Effective mass along ∇y from the ground state's density, in a rectangular lattice with plane group p2gg

In the infinite continuum, H = −∇² + (∇²√ρ)/√ρ has ground state √ρ, where

ρ = 1 − 0.6 C₁ + 0.3 C₂
C₁ = cos x cos y
C₂ = sin x sin 2y

The coordinates are the phases of the reciprocal basis vectors, in which ∇² = ∂x² + 0.75∂y². For small k along ∇y the lowest band is φ|k|². Bound φ = m/m*, which is also a mean-field condensate's superfluid fraction at this density.

Bounds are rounded outwards (lower ones down, upper ones up). Percentages come from the printed numbers.

For periodic u, the state √ρ exp(iκ(y + u)) has energy κ²J, where J = ⟨ρ|∇(y + u)|²⟩ is a mean over the cell. The best u is exact to order κ², so φ = min J/0.75. Subdividing the cell proves 0.39 ≤ ρ ≤ 1.61, so φ ≥ 0.39. By Cauchy–Schwarz, any conserved current also gives a lower bound. A uniform one gives φ ≥ 1/⟨1/ρ⟩ ≥ 0.87, and straight streamlines (Leggett) the mean of each line's harmonic mean, φ ≥ 0.87. At fixed y, ρ averages to 1, so no u(y) improves on φ ≤ 1.

Any u has a residual r = ∇·ρ∇(y + u), and correcting it would lower J by exactly ⟨r (−∇·ρ∇)⁻¹ r⟩. Replacing ρ there by its extremes puts the minimum between J − R/0.39 and J − R/1.61, where R = ⟨r (−∇²)⁻¹ r⟩. These eight waves are needed, with −∇²f = tf:

wave | t | mean square
f₁ = cos x sin y | 1.75 | 1/4
f₂ = sin x cos 2y | 4 | 1/4
f₃ = sin 2y | 3 | 1/2
f₄ = sin 2x cos y | 4.75 | 1/4
f₅ = cos 2x sin 2y | 7 | 1/4
f₆ = sin 2x cos 3y | 10.75 | 1/4
f₇ = sin 4y | 12 | 1/2
f₈ = cos 2x sin 4y | 16 | 1/4

∇y·∇C₁ = −0.75 f₁ and ∇y·∇C₂ = 1.5 f₂. So u = 0 has r = 0.45 f₁ + 0.45 f₂ and R = 0.45²×(1/4)/1.75 + 0.45²×(1/4)/4 ≈ 0.041585, giving 0.857 ≤ φ ≤ 0.966, which gains nothing from below. Next vary u in f₁ and f₂.

−∇·(C₁∇f₁) = (3/8) f₃ + (7/8) f₅
−∇·(C₂∇f₁) = (5/16) f₄ − (17/16) f₆
−∇·(C₁∇f₂) = (7/8) f₄ + (13/8) f₆
−∇·(C₂∇f₂) = (3/2) f₇ − 2 f₈

With coefficients c₁ and c₂, J = 0.75 − 0.225 c₁ − 0.225 c₂ + 0.4375 c₁² + c₂². Near its minimum, u = 0.26 f₁ + 0.11 f₂ has J ≈ 0.70843 and
r = −0.005 f₁ + 0.01 f₂ + 0.0585 f₃ + 0.033375 f₄ + 0.1365 f₅ + 0.190125 f₆ − 0.0495 f₇ + 0.066 f₈.
Then R ≈ 0.00232 (its largest parts being 36% from f₆, 29% from f₅ and 25% from f₃), so 0.9366 ≤ φ ≤ 0.9427. The best u has the symmetry of ∇y·∇ρ, and all such waves up to a cutoff give:

symmetrized waves in u | J/0.75 ≤ | φ ≥ | φ ≤ | width/(1 − φ) | time
4 with t ≤ 4 | 0.9438 | 0.9375 | 0.9423 | 8.1% | 2 ms
9 with t ≤ 9.75 | 0.9427 | 0.9389 | 0.9418 | 4.9% | 0.8 ms
21 with t ≤ 22.75 | 0.940968 | 0.940876 | 0.940946 | 0.12% | 1 ms
49 with t ≤ 52 | 0.9409232 | 0.9409210 | 0.9409227 | 0.0029% | 1 ms

So 1.0627865 ≤ m*/m ≤ 1.0627885. Second order in ρ − 1 gives 1 − 0.041585/0.75, which is provably too high, by about 6.1% of 1 − φ. Along ∇x, φ lies in [0.9379, 0.9380], so that direction is heavier.

Changing the modulation gives:

ρ | second order | certified φ
1 − 0.3 C₁ + 0.15 C₂ | 0.9861 | [0.9859, 0.9860]
1 + 0.3 C₂ | 0.9831 | [0.9828, 0.9829]
1 − 0.6 C₁ | 0.9614 | [0.9595, 0.9596]